Two unequal rooms joined by two doors

The hard box 0 < x < 13, 0 < y < 11 has a thin hard wall at x = 7, open for 0 < y < 2 and 9 < y < 11. Bound the lowest levels of the continuum −∇².

Bounds, including those on the lowest level's shift, are rounded outwards (lower ones down, upper ones up). Gaps, percentages and the shift come from the printed numbers.

Without the wall, the first levels are 290π²/20449 = 0.1400 and 653π²/20449 = 0.3152. With the doors shut, the first is 170π²/5929 = 0.2829875. At energy E, the mode sin qy with q = mπ/11 has κ = √(q² − E), and with unit value at the wall and zero at both ends, its slope drops there by D = κ(coth 7κ + coth 6κ).

Weinstein's method lowers the levels by relaxing ψ = 0 on the wall to the single condition ∫gψ dy = 0. Take g = 6 on (2, 2.25), 5 on (2.25, 8.75) and 6 on (8.75, 9), so that G = ∫g sin qy dy = [6 cos(2q) − cos(9q/4) + cos(35q/4) − 6 cos(9q)]/q. At E = 0.281:

m | κ | D | G | G²/D ≤
1 | 0.44657924i | −29.64 | 29.741 | −29.84
3 | 0.6731 | 1.347 | −1.177 | 1.03
5 | 1.326 | 2.652 | −6.666 | 16.76
7 | 1.9276 | 3.855 | −3.718 | 3.59
9 | 2.515 | 5.030 | 1.256 | 0.32
11 | 3.0965 | 6.193 | 3.370 | 1.84
13 | 3.675 | 7.350 | 1.601 | 0.35
15 | 4.251 | 8.502 | −1.378 | 0.23
17 | 4.826 | 9.652 | −2.342 | 0.57
19 | 5.400 | 10.80 | −0.660 | 0.05

The modes that the table skips have G = 0. The later terms add at most 1.15, for a total of at most −3.95. A negative total means that the constraint removes the one level below E, so λ₁ ≥ 0.281. From above, let ψ solve −∇²ψ = Eψ in each room. Across the doors it is piecewise linear, with 0 at the ends and 5 at 1, 6 at 1.5, 6 at 9.5 and 5 at 10. Its transform is F = [3 sin(q) + 14 sin(3q/2) − 12 sin(2q) − 12 sin(9q) + 14 sin(19q/2) + 3 sin(10q)]/q². At E = 0.282:

m | κ | D | F | F²D ≤
1 | 0.4476975i | −58.98 | 4.250 | −1065
3 | 0.6724 | 1.345 | 10.414 | 146
5 | 1.3256 | 2.651 | 11.148 | 330
7 | 1.9274 | 3.855 | 6.901 | 184
9 | 2.515 | 5.030 | 1.020 | 6
11 | 3.0964 | 6.193 | −2.837 | 50
13 | 3.6746 | 7.349 | −3.149 | 73
15 | 4.251 | 8.502 | −1.069 | 10
17 | 4.826 | 9.652 | 1.034 | 11
19 | 5.400 | 10.80 | 1.565 | 27

The modes that the table skips have F = 0. The later terms add at most 41, for a total of at most −187. This has the sign of ∫|∇ψ|² − Eψ², so λ₁ ≤ 0.282. With several functions of each kind the sums become matrices, whose negative eigenvalues count the levels. The first row below starts afresh, with a constant g on each piece of wall and a single hat function in each door, and later rows subdivide these, most finely near the wall's tips.

functions g, ψ | λ₁ | λ₂ | λ₃ | λ₄ | λ₁'s gap/shift | time
1, 2 | 0.28125 to 0.28209 | 0.3530 to 0.3543 | 0.384 to 0.525 | 0.559 to 0.596 | 59% | 0.1 s
6, 6 | 0.28134 to 0.28167 | 0.3531 to 0.3537 | 0.5195 to 0.5225 | 0.5900 to 0.5932 | 23% | 0.1 s
12, 12 | 0.281531 to 0.281587 | 0.3534 to 0.3536 | 0.5215 to 0.5222 | 0.5921 to 0.5928 | 3.9% | 0.2 s
24, 26 | 0.2815584 to 0.2815646 | 0.3534 to 0.3536 | 0.5219 to 0.5221 | 0.5926 to 0.5927 | 0.44% | 0.3 s

The shift of λ₁ from the shut room is 0.001422 to 0.001430, and the table divides by the first. That is 1.0% of what removing the wall would give, with 36% of it open.